Masses 1, 2 and 2 with charges 2, 1 and 2 in a 2D trap, at coupling 0.2

In the 2D continuum (ħ = 1), with no exchange symmetry imposed,
H = p₁²/2 + p₂²/4 + p₃²/4 + r₁² + r₂²/2 + r₃² + 0.4/r₁₂ + 0.8/r₁₃ + 0.4/r₂₃.
Bound the lowest energy E.

Final and intermediate bounds are rounded outwards (lower ones down, upper ones up), with their coefficients rounded in the safe direction. Gaps come from the printed bounds.

1. No repulsion. Dropping the positive repulsion leaves independent oscillators, so E ≥ (√2 + √2/2 + 1) ≥ 3.121.

2. Tangents. By convexity in r², g/r ≥ 3g/(2d) − gr²/(2d³):
d = 1.4: 0.4/r₁₂ ≥ 0.4285 − 0.146r₁₂²/2
d = 1.3: 0.8/r₁₃ ≥ 0.9230 − 0.365r₁₃²/2
d = 1.3: 0.4/r₂₃ ≥ 0.4615 − 0.183r₂₃²/2
The potential is then at least 1.813 + Σ Kᵢⱼrᵢ·rⱼ/2, with K = [1.489, 0.146, 0.365; 0.146, 0.671, 0.183; 0.365, 0.183, 1.452].

3. A sum of squares. For symmetric B and the mass matrix M, Σ ‖(∇ⱼ + (Br)ⱼ)ψ‖²/(2mⱼ) ≥ 0 says that the kinetic energy plus r·BM⁻¹Br/2 is at least Σ Bᵢᵢ/mᵢ. B = [1.2, 0.08, 0.18; 0.08, 1.13, 0.12; 0.18, 0.12, 1.67] leaves
K − BM⁻¹B = [0.0296, −0.006, −0.0061; −0.006, 0.01895, 0.0006; −0.0061, 0.0006, 0.01795],
which is diagonally dominant, hence nonnegative. Dropping it, E ≥ 1.813 + (1.2 + 1.13/2 + 1.67/2) = 4.413.

4. A Gaussian trial state. In exp(−r·Cr/20), ⟨pᵢ²⟩ = Cᵢᵢ/10, and each Cartesian component has the covariance 5C⁻¹. A component of rᵢⱼ has the variance σ² = 5(C⁻¹ᵢᵢ + C⁻¹ⱼⱼ − 2C⁻¹ᵢⱼ), and ⟨1/rᵢⱼ⟩ = √(π/2)/σ. Take C = [11, 1, 3; 1, 10, 2; 3, 2, 15], whose leading minors are 11, 109, 1513, with C⁻¹ = [146, −9, −28; −9, 156, −19; −28, −19, 109]/1513.
Kinetic energy: 0.05(11 + 10/2 + 15/2) = 1.175
Trap: 5(2·146 + 156 + 2·109)/1513 ≤ 2.2010
Repulsion: √(151.3π)·(0.4/√320 + 0.8/√311 + 0.4/√303) ≤ 1.9776
So E ≤ 1.175 + 2.2010 + 1.9776 ≤ 5.354.

Result: 4.413 ≤ E ≤ 5.354. The gap is 42.1% of the trial energy's rise above step 1, 2.233.

Second case. With no exchange symmetry imposed,
H = p₁²/2 + p₂²/4 + p₃²/4 + r₁² + r₂²/2 + r₃² + 1/r₁₂ + 2/r₁₃ + 1/r₂₃.

1. No repulsion. As in the last case.

2. Tangents. By convexity in r², g/r ≥ 3g/(2d) − gr²/(2d³):
d = 1.6: 1/r₁₂ ≥ 0.9375 − 0.245r₁₂²/2
d = 1.5: 2/r₁₃ ≥ 2 − 0.593r₁₃²/2
d = 1.5: 1/r₂₃ ≥ 1 − 0.297r₂₃²/2
The potential is then at least 3.9375 + Σ Kᵢⱼrᵢ·rⱼ/2, with K = [1.162, 0.245, 0.593; 0.245, 0.458, 0.297; 0.593, 0.297, 1.11].

3. A sum of squares. B = [1.04, 0.14, 0.33; 0.14, 0.9, 0.22; 0.33, 0.22, 1.39] leaves
K − BM⁻¹B = [0.01615, 0.0001, 0.00505; 0.0001, 0.0092, −0.0011; 0.00505, −0.0011, 0.01085],
which is diagonally dominant, hence nonnegative. Dropping it, E ≥ 3.9375 + (1.04 + 0.9/2 + 1.39/2) ≥ 6.122.

4. A Gaussian trial state. Take C = [9, 2, 4; 2, 7, 3; 4, 3, 12], whose leading minors are 9, 59, 563, with C⁻¹ = [75, −12, −22; −12, 92, −19; −22, −19, 59]/563.
Kinetic energy: 0.05(9 + 7/2 + 12/2) = 0.925
Trap: 5(2·75 + 92 + 2·59)/563 ≤ 3.1972
Repulsion: √(56.3π)·(1/√191 + 2/√178 + 1/√189) ≤ 3.9234
So E ≤ 0.925 + 3.1972 + 3.9234 ≤ 8.046.

Result: 6.122 ≤ E ≤ 8.046. The gap is 39.1% of the trial energy's rise above step 1, 4.925.

Third case. With no exchange symmetry imposed,
H = p₁²/2 + p₂²/4 + p₃²/4 + r₁² + r₂²/2 + r₃² + 2/r₁₂ + 4/r₁₃ + 2/r₂₃.

1. No repulsion. As in the last case.

2. Tangents. By convexity in r², g/r ≥ 3g/(2d) − gr²/(2d³):
d = 1.8: 2/r₁₂ ≥ 1.6666 − 0.343r₁₂²/2
d = 1.8: 4/r₁₃ ≥ 3.3333 − 0.686r₁₃²/2
d = 1.8: 2/r₂₃ ≥ 1.6666 − 0.343r₂₃²/2
The potential is then at least 6.6665 + Σ Kᵢⱼrᵢ·rⱼ/2, with K = [0.971, 0.343, 0.686; 0.343, 0.314, 0.343; 0.686, 0.343, 0.971].

3. A sum of squares. B = [0.92, 0.23, 0.43; 0.23, 0.66, 0.26; 0.43, 0.26, 1.22] leaves
K − BM⁻¹B = [0.0057, −0.0004, −0.0018; −0.0004, 0.0095, −0.0003; −0.0018, −0.0003, 0.0081],
which is diagonally dominant, hence nonnegative. Dropping it, E ≥ 6.6665 + (0.92 + 0.66/2 + 1.22/2) ≥ 8.526.

4. A Gaussian trial state. Take C = [9, 2, 5; 2, 6, 3; 5, 3, 11], whose leading minors are 9, 50, 379, with C⁻¹ = [57, −7, −24; −7, 74, −17; −24, −17, 50]/379.
Kinetic energy: 0.05(9 + 6/2 + 11/2) = 0.875
Trap: 5(2·57 + 74 + 2·50)/379 ≤ 3.7995
Repulsion: √(37.9π)·(2/√145 + 4/√155 + 2/√158) ≤ 7.0544
So E ≤ 0.875 + 3.7995 + 7.0544 ≤ 11.729.

Result: 8.526 ≤ E ≤ 11.729. The gap is 37.2% of the trial energy's rise above step 1, 8.608.